Temple's bound for an excited level of Li₅H₅¹⁹⁺ as a 5-pointed star

Nuclei 1–5 (charge 1) are at height z = 0, 0.85 from the z axis, at azimuths 0°, 72°, …, 288°; nuclei 6–10 (charge 3) are at height z = 0, 1.45 from the z axis, at azimuths 36°, 108°, …, 324°. They are held fixed. An electron in ℝ³, at distances r₁, …, r₁₀ from them, has H = −½Δ − 1/r₁ − … − 1/r₅ − 3/r₆ − … − 3/r₁₀ in atomic units. We enclose the lowest level E that transforms like z under D₅h, about the centroid, from a trial function's mean ⟨H⟩ and variance σ².

Bounds are rounded outwards (lower ones down, upper ones up), and gaps come from the printed numbers. Each basis's ⟨H⟩ and Eckart's numerator are rounded up, and ρ and Eckart's denominator down.

The point group D₅h makes the sites within {1–5} and {6–10} equivalent. The distances, which the sums use unrounded, are
site | to 1–5 | to 6–10 | others' charge/distance, summed
1 | 0.999 (×2), 1.62 (×2) | 0.911 (×2), 1.89 (×2), 2.3 | 14.3
6 | 0.911 (×2), 1.89 (×2), 2.3 | 1.70 (×2), 2.76 (×2) | 9.38

All trial functions below have E's symmetry. If ρ is at most the next level of that symmetry, then ⟨(H−E)(H−ρ)⟩ ≥ 0, so E ≥ ⟨H⟩ − σ²/(ρ − ⟨H⟩) once ⟨H⟩ < ρ. Birman–Schwinger with N Sturmian shells on each of the 10 sites and a bounded tail certifies these floors under the first three such levels:
N | lowest | second | third | time
2 | −25.7 | −23.4 | −22.3 | 20 ms
4 | −13.0 | −11.4 | −10.1 | 30 ms
6 | −11.3 | −8.85 | −7.64 | 40 ms
8 | −11.2 | −8.38 | −7.39 | 60 ms
12 | −11.2 | −8.30 | −7.35 | 0.2 s
20 | −11.11 | −8.284 | −7.337 | 6.0 s
So take ρ = −8.29.

Now give each site Gaussians with exponents 0.05×2.5ʲ, j = 0–16 for p, 0–7 for d and 2–5 for f, and keep their combinations of that symmetry; the interval integrals take 47 s. Temple uses the Ritz vector, and Lehmann's bound is Temple's maximized over the basis, which grows in j or in angular momentum, whichever gives the smaller σ². The split is the percentage of σ² within 0.05 of a site, from 0.05 to 0.5, and beyond 0.5 (uncertified).
basis | size | ⟨H⟩ | σ² ≤ | split | Temple | Lehmann | its gap/(−E)
p, j≤4 | 10 | −11.057 | 0.498 | <1/43/57 | −11.24 | −11.22 | 1.5%
pd, j≤4 | 20 | −11.0944 | 0.251 | 1/66/33 | −11.184 | −11.161 | 0.60%
pd, j≤6 | 28 | −11.1026 | 0.0646 | 4/33/63 | −11.126 | −11.123 | 0.18%
pdf, j≤6 | 44 | −11.10582 | 0.0203 | 12/79/9 | −11.1131 | −11.1108 | 0.045%
pdf, j≤8 | 50 | −11.105927 | 0.00310 | 31/24/45 | −11.10703 | −11.10692 | 0.0089%
pdf, j≤11 | 56 | −11.105928 | 0.00179 | 2/20/78 | −11.10657 | −11.10638 | 0.0041%
pdf, j≤16 | 66 | −11.105928 | 0.00180 | 3/20/77 | −11.10657 | −11.10637 | 0.0040%
In the last row Temple's bound is 0.00180/2.82 ≈ 0.00064 under ⟨H⟩, and beats the Sturmian floor −11.11.

Raising the top exponent from 12 to 76 divides σ² by 6.5 and lifts Temple's bound by 0.0061, while the unrounded ⟨H⟩ moves by 0.0001.

Leaving out some of the 66 functions moves the two unrounded bounds as follows:
left out | ⟨H⟩ rises by | Lehmann falls by
j>8 | 1.3×10⁻⁶ | 0.00055
exponents up to 0.125 | 5.1×10⁻⁶ | 1.3×10⁻⁵
d | 0.0011 | 0.0062
f | 0.0032 | 0.0058
those on {1–5} | 0.10 | 0.052
those on {6–10} | 0.0085 | 0.018

The second level's floor from N = 4, −11.4, is under E itself and can't serve as ρ. With ρ = −8.85 from N = 6, Temple's last gap would be 0.00080 in place of 0.00064. Lehmann's method with two levels under ρ = −7.34 gives E ≥ −11.10625. Its floor for the second level of this symmetry is no better than the Sturmian one, which, with the second Ritz value, puts that level in [−8.2840, −8.2826], which is [2.8219, 2.8237] above E. By Eckart's inequality, at most (⟨H⟩ − E)/(ρ − E) ≤ 0.00033/2.81 ≤ 0.00012 of the last Ritz vector's squared norm lies outside the true state. Altogether −11.10625 ≤ E ≤ −11.105928.